Consistent marginals for a spin-(1, ½, ½, ½) Heisenberg strip with four sites, two triangles and two squares per cell

Each cell n ∈ ℤ has spins aₙ, bₙ, cₙ and dₙ of lengths 1, ½, ½ and ½ (ħ = 1), and

H = Σₙ [0.75 (aₙ·bₙ + aₙ·cₙ + aₙ·dₙ + cₙ·aₙ₊₁ + dₙ·aₙ₊₁) + bₙ·cₙ + bₙ·dₙ].

Bound the ground-state energy per cell, e, by requiring a cluster's density matrix to look translation invariant.

Gaps and percentages come from the printed, rounded numbers, unless stated otherwise.

On the consecutive sites c₁, d₁, a₂, b₂, c₂, d₂, a₃ (written c₁…a₃), sharing each term equally among its copies gives

K = (3/4) (a₂·b₂ + a₂·c₂ + a₂·d₂) + b₂·c₂ + b₂·d₂ + (3/8) (c₁·a₂ + c₂·a₃ + d₁·a₂ + d₂·a₃),

whose translates add up to H. The lowest sectors of K begin at −2.6042 for total spin ½ (19 multiplets), −2.419 for 3/2 (24) and −1.751 for 5/2 (16). So e ≥ −2.6042 (bounds are verified and rounded outwards). Averaged over translations, the true state has the same reduced density matrix (marginal) on c₁d₁a₂ and c₂d₂a₃, and minimizing ⟨K⟩ under that condition raises the bound to −2.5072. To see what matters, each row below requires one more operator to have the same mean on all its copies in the cluster. Each was picked for its gain and simplicity, from up to 13 tried at that step.

operator | copies' means in the previous optimal density matrix | e ≥ | part of the full gain so far | lost if only this row is dropped (from unrounded values)
{cₙ·aₙ₊₁, aₙ₊₁·dₙ} (anticommutator) | 1.30, 0.64 | −2.5230 | 84% | 5%
cₙ·aₙ₊₁ | −0.75, −0.63 | −2.5183 | 89% | 11%
dₙ·aₙ₊₁ | −0.83, −0.64 | −2.5072 | 100% | 11%

The multipliers of these conditions add terms that cancel between translates. Rounded, they give the certificate

K′ = 0.75 a₂·b₂ + 0.75 a₂·c₂ + 0.75 a₂·d₂ + b₂·c₂ + b₂·d₂ + 0.2 c₁·a₂ + 0.55 c₂·a₃ + 0.2 d₁·a₂ + 0.55 d₂·a₃ + 0.08 {c₁·a₂, a₂·d₁} − 0.08 {c₂·a₃, a₃·d₂}.

The lowest sectors of K′ begin at −2.5077 for total spin ½, −2.473 for 3/2 and −2.047 for 5/2. So e ≥ −2.5077. The last row's −2.5072 uses the multipliers before rounding, in a separate certificate.

Matrix-product states of bond dimension χ give e ≤ −2.161 (χ = 2), −2.380 (χ = 4), −2.393 (χ = 8) and −2.394 (χ = 16 to 32). The best product state found has −1.656, so the correlation energy is about 0.738. The table's three lower bounds impose no condition, equal means for the terms of H, and equal marginals. The gap from the third to −2.394 is given relative to the correlation energy.

best cluster tried of each length | states | no condition | terms of H | marginals | gap | time
a₁…a₂ | 72 | −2.576 | −2.576 | −2.576 | 25% | 0.1 s
d₁…a₃ | 144 | −2.577 | −2.523 | −2.523 | 17% | 0.1 s
c₁…a₃ | 288 | −2.6042 | −2.513 | −2.5072 | 15% | 0.2 s
a₁…d₂ | 576 | −2.720 | −2.518 | −2.5072 | 15% | 0.2 s
a₁…a₃ | 1728 | −2.478 | −2.436 | −2.426 | 4.3% | 0.8 s
a₁…b₃ | 3456 | −2.741 | −2.436 | −2.422 | 3.8% | 2 s
b₁…d₃ | 4608 | −2.684 | −2.481 | −2.450 | 7.6% | 4 s

Hence −2.422 ≤ e ≤ −2.394. The lower bound comes from the marginals on a₁…b₃, by a separate certificate that is not printed. On b₁…d₃, operators outside H close 36% of the gap left at −2.481.

uncertified mean | optimum on 7 spins | on 11 | trial state
aₙ·bₙ | −0.333 | −0.048 | 0.374
aₙ·cₙ | −0.508 | −0.500 | −0.542
aₙ·dₙ | −0.508 | −0.500 | −0.542
bₙ·cₙ | −0.172 | −0.285 | −0.434
bₙ·dₙ | −0.172 | −0.285 | −0.434
cₙ·aₙ₊₁ | −0.768 | −0.729 | −0.662
dₙ·aₙ₊₁ | −0.768 | −0.729 | −0.662
{cₙ·aₙ₊₁, aₙ₊₁·dₙ} | 1.114 | 0.945 | 0.685

The optimum has entropy 1.00 bits on c₁…a₃ but 1.78 on c₁d₁a₂, a drop that no translation-invariant state can have. On b₁…d₃ the drop is 0.69 bits.

With coefficient g on O = aₙ·bₙ + aₙ·cₙ + aₙ·dₙ + cₙ·aₙ₊₁ + dₙ·aₙ₊₁, equal marginals within b₁…d₃ and freshly optimized trial states with χ ≤ 16 give:

g | e ≥ | e ≤ | product state | gap | ⟨O⟩ at the optimum | in the trial state
0.375 | −1.685 | −1.667 | −1.063 | 3.0% | −1.896 | −1.851
0.75 | −2.450 | −2.394 | −1.656 | 7.6% | −2.505 | −2.034
1.125 | −3.472 | −3.391 | −2.383 | 8.0% | −2.853 | −2.813
1.5 | −4.625 | −4.580 | −3.250 | 3.4% | −3.357 | −3.332
2.25 | −7.151 | −7.085 | −5.125 | 3.4% | −3.374 | −3.343